Squares of spin sums for a Heisenberg magnet on a trigonal bipyramid

Site i has spin sᵢ and spin vector Sᵢ (ħ = 1). Enclose the lowest eigenvalue E₀ of
  (a) H = 2S₁·S₂ + 2S₁·S₃ + S₁·S₄ + S₁·S₅ + 2S₂·S₃ + S₂·S₄ + S₂·S₅ + S₃·S₄ + S₃·S₅, with all spins 7/2
  (b) H = 3S₁·S₂ + 3S₁·S₃ + 2S₁·S₄ + 2S₁·S₅ + 3S₂·S₃ + 2S₂·S₄ + 2S₂·S₅ + 2S₃·S₄ + 2S₃·S₅, with all spins 2
  (c) H = 2S₁·S₂ + 2S₁·S₃ − S₁·S₄ − S₁·S₅ + 2S₂·S₃ − S₂·S₄ − S₂·S₅ − S₃·S₄ − S₃·S₅, with all spins 1

Bounds are rounded outwards (lower ones down, upper ones up). Percentages come from the rounded numbers as printed, and those for product states are rounded up.

(a) Each Sᵢ² is a number, so any diagonal may be added to the matrix of couplings. The diagonal (2, 2, 2, 1, 1) makes it positive semidefinite:
  2H + 2S₁² + 2S₂² + 2S₃² + S₄² + S₅² = (S₁ + S₂ + S₃ + S₄)² + (S₁ + S₂ + S₃ + S₅)².
So E₀ ≥ −[2·(63/4) + 2·(63/4) + 2·(63/4) + 63/4 + 63/4]/2 = −63.

For an upper bound, take coherent spins in a plane, with sites 1 to 5 at 0°, 300°, 180°, 120°, 120°. Each bond gives its coupling times sᵢsⱼ times a cosine. Leaving out any zeros, ⟨H⟩ = (49/2)·(1/2) + (49/2)·(−1) + (49/4)·(−1/2) + (49/4)·(−1/2) + (49/2)·(−1/2) + (49/4)·(−1) + (49/4)·(−1) + (49/4)·(1/2) + (49/4)·(1/2) = −49. For classical vectors of lengths sᵢ the same identity gives H ≥ −49, so this is a classical ground state.

To do better, take the state with
  S₄ + S₅ (spin 7) and S₃ coupled to spin 7/2 up, with scalar product −28 and ⟨S₃ᶻ⟩ = −49/18, ⟨S₄ᶻ⟩ = ⟨S₅ᶻ⟩ = 28/9
  the singlet S₁·S₂ = −63/4
In a group of sites at its largest spin p, Sᵢ acts as sᵢ/p times the group's spin, and an inner bond gives sᵢsⱼ. The moments follow from a rule: if spins p and q are coupled to total spin S with Sᶻ = S, the first has the mean z component [S(S+1) + p(p+1) − q(q+1)]/(2S + 2). A bond between separate factors of the state gives ⟨Sᵢᶻ⟩⟨Sⱼᶻ⟩. This gives ⟨H⟩ = 2·(−63/4) − 14 − 14 = −119/2 = −59.5.

Hence −63 ≤ E₀ ≤ −59.5, a gap of 5.9% of the trial energy's depth below the spectrum's mean (at 0). Numerically (uncertified) E₀ ≈ −59.5000, so the lower bound has all of the slack.

(b) The diagonal (3, 3, 3, 5/2, 3) makes the couplings positive semidefinite:
  2H + 3S₁² + 3S₂² + 3S₃² + (5/2)S₄² + 3S₅² = (1/3)(2S₁ + 2S₂ + 2S₃ + 3S₅)² + (1/15)(5S₁ + 5S₂ + 5S₃ + 6S₄)² + (1/10)S₄².
So E₀ ≥ −[3·6 + 3·6 + 3·6 + (5/2)·6 + 3·6]/2 = −87/2 = −43.5. Not every square can vanish:
  (2S₁ + 2S₂ + 2S₃ + 3S₅)² ≥ 6. With A = S₁ + S₂ + S₃ and B = S₅ it equals 6(A + B)² − 2A² + 3B², which is least when A + B, A and B have the spins 0, 2 and 2.
  (5S₁ + 5S₂ + 5S₃ + 6S₄)² ≥ 6. With A = S₁ + S₂ + S₃ and B = S₄ it equals 30(A + B)² − 5A² + 6B², which is least when the spins are 0, 2 and 2.
  S₄² ≥ 6, as its spin is at least 2.
This adds [(1/3)·6 + (1/15)·6 + (1/10)·6]/2, and E₀ ≥ −42.

For an upper bound, take coherent spins in a plane, with sites 1 to 5 at 0°, 150°, 150°, 300°, 300°. Then ⟨H⟩ = 12·(−√3/2) + 12·(−√3/2) + 8·(1/2) + 8·(1/2) + 12 + 8·(−√3/2) + 8·(−√3/2) + 8·(−√3/2) + 8·(−√3/2) = 20 − 28√3 ≤ −28.4974. For classical vectors the same identity gives H ≥ −29, so no product state is more than 1.8% deeper.

To do better, take the state with
  S₄ + S₅ (spin 4) and S₃ coupled to spin 2 up, with scalar product −10 and ⟨S₃ᶻ⟩ = −4/3, ⟨S₄ᶻ⟩ = ⟨S₅ᶻ⟩ = 5/3
  the singlet S₁·S₂ = −6
This gives ⟨H⟩ = 3·(−6) + 2·(−5) + 2·(−5) = −38.

Hence −42 ≤ E₀ ≤ −38, a gap of 11% of the trial energy's depth below the spectrum's mean (at 0). Numerically E₀ ≈ −39.0000, so the lower bound has 75% of the slack.

(c) The diagonal (2, 2, 2, 1, 1) makes the couplings positive semidefinite:
  2H + 2S₁² + 2S₂² + 2S₃² + S₄² + S₅² = (−S₁ − S₂ − S₃ + S₄)² + (S₁ + S₂ + S₃ − S₅)².
So E₀ ≥ −[2·2 + 2·2 + 2·2 + 2 + 2]/2 = −8. Also
  (−S₁ − S₂ − S₃ + S₄)² ≥ 2. With A = S₁ + S₂ + S₃ and B = S₄ it equals −(A + B)² + 2A² + 2B², which is least when the spins are 1, 0 and 1.
  (S₁ + S₂ + S₃ − S₅)² ≥ 2. With A = S₁ + S₂ + S₃ and B = S₅ it equals −(A + B)² + 2A² + 2B², which is least when the spins are 1, 0 and 1.
This adds [2 + 2]/2, and E₀ ≥ −6.

For an upper bound, take coherent spins in a plane, with sites 1 to 5 at 0°, 60°, 180°, 60°, 60°. Then ⟨H⟩ = 2·(1/2) + 2·(−1) − 1/2 − 1/2 + 2·(−1/2) − 1 − 1 + 1/2 + 1/2 = −4. For classical vectors the same identity gives H ≥ −4, so this is a classical ground state.

To do better, take the state with
  the singlet S₁·S₃ = −2
  S₂ᶻ = S₄ᶻ = S₅ᶻ = 1
This gives ⟨H⟩ = 2·(−2) − 1 − 1 = −6. The bounds meet, so E₀ = −6.